Anticommutation bounds for Ising bonds with mixed axes in a field on a hexagonal bipyramid

With Pauli matrices X, Y, Z on 8 sites, H is the sum of
XᵢXⱼ on i–j = 1–2, 1–6, 2–3
ZᵢZⱼ on i–j = 1–7, 1–8, 2–7, 2–8, 3–4, 3–7, 3–8, 4–5, 4–7, 4–8, 5–6, 5–7, 5–8, 6–7, 6–8
−Zᵢ on every site
Bound its lowest eigenvalue E₀.

Bounds, including those on the stars' eigenvalues, are rounded outwards (lower ones down, upper ones up). Percentages come from the printed bounds.

The 26 terms alone give E₀ ≥ −26×1 = −26. If strings P anticommute in pairs, (Σ cP)² = Σ c². Split H into such groups, and add up their minima:
  X₁X₂ − Z₁ ≥ −√2
  X₁X₆ + Z₅Z₆ ≥ −√2
  X₂X₃ + Z₃Z₄ ≥ −√2
  the 20 terms left, one by one, ≥ −20
So E₀ ≥ −3×√2 − 20×1 ≥ −24.243.

Halving some terms between two groups does better:
  0.5X₁X₂ + Z₂Z₇ ≥ −√1.25
  0.5X₁X₂ − Z₁ ≥ −√1.25
  0.5X₁X₆ + Z₆Z₇ ≥ −√1.25
  0.5X₁X₆ − Z₆ ≥ −√1.25
  0.5X₂X₃ + Z₃Z₄ ≥ −√1.25
  0.5X₂X₃ − Z₂ ≥ −√1.25
  the 17 terms left, one by one, ≥ −17
So E₀ ≥ −6×√1.25 − 17×1 ≥ −23.709.

Or split H into stars, each with the field on a site and half of each of its bonds. Their lowest eigenvalues are at least −2.237 for {1,2}, −2.55 for {3,6}, −3 for {4,5} and −4 for {7,8}, so E₀ ≥ −23.574.

From above, take a stabilizer state with Z₁ = Z₂ = Z₃ = Z₄ = Z₅ = Z₆ = +1 and Z₁Z₇ = Z₁Z₈ = −1. Then Z₂Z₇ = Z₁Z₇·Z₁·Z₂ = −1, Z₂Z₈ = Z₁Z₈·Z₁·Z₂ = −1, Z₃Z₇ = Z₁Z₇·Z₁·Z₃ = −1, Z₃Z₈ = Z₁Z₈·Z₁·Z₃ = −1, Z₄Z₇ = Z₁Z₇·Z₁·Z₄ = −1, Z₄Z₈ = Z₁Z₈·Z₁·Z₄ = −1, Z₅Z₇ = Z₁Z₇·Z₁·Z₅ = −1, Z₅Z₈ = Z₁Z₈·Z₁·Z₅ = −1, Z₆Z₇ = Z₁Z₇·Z₁·Z₆ = −1, Z₆Z₈ = Z₁Z₈·Z₁·Z₆ = −1, Z₃Z₄ = Z₃·Z₄ = +1 (frustrated), Z₄Z₅ = Z₄·Z₅ = +1 (frustrated), Z₅Z₆ = Z₅·Z₆ = +1 (frustrated), Z₇ = Z₁Z₇·Z₁ = −1 (frustrated) and Z₈ = Z₁Z₈·Z₁ = −1 (frustrated). The other 3 terms average 0, as each anticommutes with one of these (X₁X₂ with Z₁, X₁X₆ with Z₁, X₂X₃ with Z₂). So E₀ ≤ −18×1 + 5×1 = −13.

Diagonalization certifies −13.28445 ≤ E₀ ≤ −13.28444. Relative to that upper bound, the groups are 78% off, the stars 77% and the stabilizer state 2.1%. A moment bound minimizes ⟨H⟩ requiring only ⟨O†O⟩ ≥ 0, for O in the span of 1 and:
  the 24 single Paulis (25 moments after symmetry): E₀ ≥ −14.242, 7.2% off
  the 26 terms, knowing only which anticommute (Lovász): E₀ ≥ −23.318, 76% off
  the terms, with their true products (71 moments): E₀ ≥ −13.441, 1.2% off
  + all strings on a site or bond (162 moments): E₀ ≥ −13.28445, <0.001% off
  + products of touching terms (189 moments, 0.1 s): E₀ ≥ −13.28445, <0.001% off
  + products of any two terms (353 moments, 2 s): E₀ ≥ −13.28445, <0.001% off

Uncertified means of each type of term:
term | Lovász | last relaxation | a ground state
XX | −0.210 | −0.191 | −0.191
ZZ | −0.985 | −0.588 | −0.588
Z | 0.989 | 0.486 | 0.486